Temple and Schur bounds for Ni₂Cu₂ as a square with coupled diagonals

Sites 1, 3 are Ni²⁺ (s = 1); sites 2, 4 are Cu²⁺ (s = 1/2). H = Σ J Sᵢ·Sⱼ over 6 bonds (model values, cm⁻¹):
J = 25 on 1–4
J = 20 on 1–2, 2–3, 3–4
J = −20 on 2–4
J = −8 on 1–3
Bound E(S), the lowest energy of total spin S, and find the ground state's spin.

Bounds are rounded outwards (lower ones down, upper ones up), and the squared elements w and the terms of Schur's sum are rounded up. Errors and differences come from the printed numbers.

With S(…) summing spins, H is H₀ = −8 S₁·S₃ − 20 S₂·S₄ + 20 S(1,3)·S(2,4) plus V = 5 S₁·S₄. If S(1,3) and S(2,4) have spins a and b, H₀ has Kambe's levels ε = −14 a(a+1) − 20 b(b+1) + 10 S(S+1) + 31. Also 5 S₁·S₄ ≥ −5×(1/2)×(1 + 1) = −5.

By Weyl, a sector's nth level is at least its nth ε − 5; ρ is this bound for n = 2. Its first Kambe state has ⟨H⟩ = η ≥ E, where each bond of V adds J × projection factors × the dot product of the groups it joins. V's squared elements w to other states follow from 6j symbols, and only nonzero ones are listed. Temple gives E ≥ η − Σw/(ρ − η) if η < ρ. The Schur complement gives E ≥ L if L < ρ and Σ w/(ε − 5 − L) ≤ η − L.

S = 1, 4 multiplets: (a, b) = (2, 1) at ε = −73, (1, 1) at −17, (0, 1) at 11, (1, 0) at 23.
  η = −73 + 5×(1/2)×(1/2)×(−3) = −76.75, and ρ = −22.
  To (1, 1) at −17: w = 5²×5/48 < 2.6042
  To (1, 0) at 23: w = 5²×5/24 < 5.2084
  Temple: E ≥ −76.75 − 7.8126/54.75 ≥ −76.8927.
  Schur: L = −76.8524 works, as 2.6042/54.8524 + 5.2084/94.8524 ≤ 0.047477 + 0.054911 = 0.102388 ≤ 0.1024.

S = 0, 2 multiplets: (a, b) = (1, 1) at ε = −37, (0, 0) at 31.
  η = −37 + 5×(1/2)×(1/2)×(−2) = −39.5, and ρ = 26.
  To (0, 0) at 31: w = 5²×1/2 = 12.5
  Temple: E ≥ −39.5 − 12.5/65.5 ≥ −39.6909.
  Schur: L = −39.6903 works, as 12.5/65.6903 ≤ 0.19029 ≤ 0.1903.

Diagonalization certifies −76.84445 ≤ E(1) ≤ −76.84444. Errors from that upper end, relative to η − E ≈ −76.75 + 76.84444 = 0.09444, with Schur and Ritz keeping the lowest Kambe states exactly:
  Weyl: ≥ −78 (1224%)
  Temple: ≥ −76.8927 (51%)
  1 state: ≥ −76.8524 (8.4%), ≤ −76.75 (100%)
  2 states: ≥ −76.8472 (2.9%), ≤ −76.7944 (53%)
  3 states: ≥ −76.8471 (2.8%), ≤ −76.7945 (53%)
Second-order perturbation theory, −76.75 − 2.6042/56 − 5.2084/96 ≈ −76.8508, is too low by 6.7% of η − E.

For other spins Weyl gives E(2) ≥ −38 from (2, 1), E(3) ≥ 22 from (2, 1). So S = 1 is lowest, by between −39.6903 + 76.84444 = 37.15414 and −39.5 + 76.84445 = 37.34445 cm⁻¹.